Temple's bound for LiH₂⁴⁺ as a bent triatomic

Nuclei 1–3, of charges 1, 3, 1, are fixed in the xy plane with R₁₂ = 3, R₂₃ = 3 and an angle of 45° at 2, which the x axis bisects. An electron in ℝ³, at distances r₁, r₂, r₃ from them, has H = −½Δ − 1/r₁ − 3/r₂ − 1/r₃ in atomic units. We enclose its ground energy E from a trial function's mean ⟨H⟩ and variance σ².

Bounds are rounded outwards (lower ones down, upper ones up), and gaps come from the printed numbers. Each basis's ⟨H⟩ and Eckart's numerator are rounded up, and ρ and Eckart's denominator down.

The point group C₂v makes the sites within {1,3} equivalent. The distances, which the sums use unrounded, are
site | to 1 | to 2 | to 3 | others' charge/distance, summed | ⟨H⟩ in its 1s orbital
1 | 0 | 3 | 2.30 | 1.44 | −1.91
2 | 3 | 0 | 3 | 0.667 | −5.17

The ground state has no node, so the group leaves it unchanged, and all trial functions below are invariant too. If ρ is at most the next level of that symmetry, then ⟨(H−E)(H−ρ)⟩ ≥ 0, so E ≥ ⟨H⟩ − σ²/(ρ − ⟨H⟩) once ⟨H⟩ < ρ. Birman–Schwinger with N Sturmian shells on each of the 3 sites and a bounded tail certifies these floors under the first three such levels:
N | lowest | second | third | time
2 | −6.73 | −2.80 | −2.37 | 10 ms
4 | −5.79 | −2.28 | −1.85 | 10 ms
6 | −5.44 | −2.24 | −1.74 | 20 ms
8 | −5.32 | −2.22 | −1.69 | 60 ms
12 | −5.23 | −2.21 | −1.66 | 0.3 s
17 | −5.193 | −2.206 | −1.642 | 4.2 s
So take ρ = −2.21.

As a first trial function u, add up
2e^(−0.8r₂²) + 10e^(−4r₂²) + 8e^(−25r₂²).
With T = −½Δ and V = T − H, normalized u has ⟨T⟩ = 4.67, ⟨V⟩ = 9.78, ‖Tu‖² = 77.6, 2⟨Tu,Vu⟩ = 201.0 and ⟨V²⟩ = 170.0. So ⟨H⟩ is in [−5.11, −5.10] and σ² = ‖Hu‖² − ⟨H⟩² ≈ 77.6 − 201.0 + 170.0 − 26.1, from unrounded integrals, is at most 20.6, which gives E ≥ −5.11 − 20.6/2.89 ≥ −12.3.

Now give each site Gaussians with exponents 0.2×2.5ʲ, j = 0–31 for s, 1–10 for p, 1–6 for d and 2–4 for f, and keep their combinations of that symmetry; the interval integrals take 1.6 s. Temple uses the Ritz vector, and Lehmann's bound is Temple's maximized over the basis, which grows in j or in angular momentum, whichever gives the smaller σ². The split is the percentage of σ² within 0.04 of a site, from 0.04 to 0.4, and beyond 0.4 (uncertified).
basis | size | ⟨H⟩ | σ² ≤ | split | Temple | Lehmann | its gap/(−E)
s, j≤3 | 8 | −4.731 | 20.0 | 38/54/8 | −12.67 | −7.59 | 55%
s, j≤6 | 14 | −5.153 | 15.2 | 87/13/<1 | −10.32 | −7.09 | 37%
s, j≤10 | 22 | −5.166 | 3.07 | 99/1/<1 | −6.21 | −5.90 | 14%
s, j≤15 | 32 | −5.166 | 0.327 | 98/<1/2 | −5.28 | −5.28 | 2.2%
s, j≤20 | 42 | −5.1667 | 0.0378 | 86/2/12 | −5.180 | −5.180 | 0.26%
s, j≤25 | 52 | −5.16670 | 0.00852 | 39/6/55 | −5.1696 | −5.1695 | 0.054%
sp, j≤25 | 82 | −5.16785 | 0.00380 | 87/1/12 | −5.1692 | −5.1692 | 0.026%
sp, j≤31 | 94 | −5.167852 | 0.000727 | 31/6/63 | −5.16810 | −5.16808 | 0.0044%
spd, j≤31 | 124 | −5.167891 | 0.000491 | 46/8/46 | −5.16806 | −5.16805 | 0.0031%
spdf, j≤31 | 142 | −5.167894 | 0.000464 | 48/8/44 | −5.16806 | −5.16805 | 0.0030%
In the last row Temple's bound is 0.000464/2.96 ≈ 0.00016 under ⟨H⟩, and beats the Sturmian floor −5.193.

Raising the top exponent from 1907 to 186265 divides σ² by 9.4 and lifts Temple's bound by 0.93, while the unrounded ⟨H⟩ moves by 6×10⁻⁵. A missing cusp costs variance in proportion to (charge × ψ)² at the site. The best ψ has |ψ| = 0.0012 at {1,3} and |ψ| = 2.9 at {2}, which, counting every site, predicts shares of <1% and 100%; within 0.04 of the sites, the row s, j≤10 has <1% and 100%. In the row s, j≤3, Lehmann's vector cuts Temple's error, measured from −5.167894, 3.1-fold although only 32% of it is the wanted state; 37% is the last row's second Ritz state, at −2.20.

Leaving out some of the 142 functions moves the two unrounded bounds as follows:
left out | ⟨H⟩ rises by | Lehmann falls by
j>10 | 6.1×10⁻⁵ | 0.32
exponents up to 0.5 | 0.0047 | 0.0020
p | 0.0010 | 0.00035
d | 3.7×10⁻⁵ | 2.6×10⁻⁵
f | 3.2×10⁻⁶ | 4.6×10⁻⁶
those on {1,3} | 2.7×10⁻⁶ | 3.1×10⁻⁶
those on {2} | 2.9 | 62

With ρ = −2.8 from N = 2, Temple's last gap would be 0.00020 in place of 0.00016. Lehmann's method with two levels under ρ = −1.65 gives E ≥ −5.16802. Its floor for the second level of this symmetry is no better than the Sturmian one, which, with the second Ritz value, puts that level in [−2.2060, −2.2012], which is [2.9618, 2.9669] above E. By Eckart's inequality, at most (⟨H⟩ − E)/(ρ − E) ≤ 0.00013/2.95 ≤ 4.5×10⁻⁵ of the last Ritz vector's squared norm lies outside the true state. Altogether −5.16802 ≤ E ≤ −5.167894.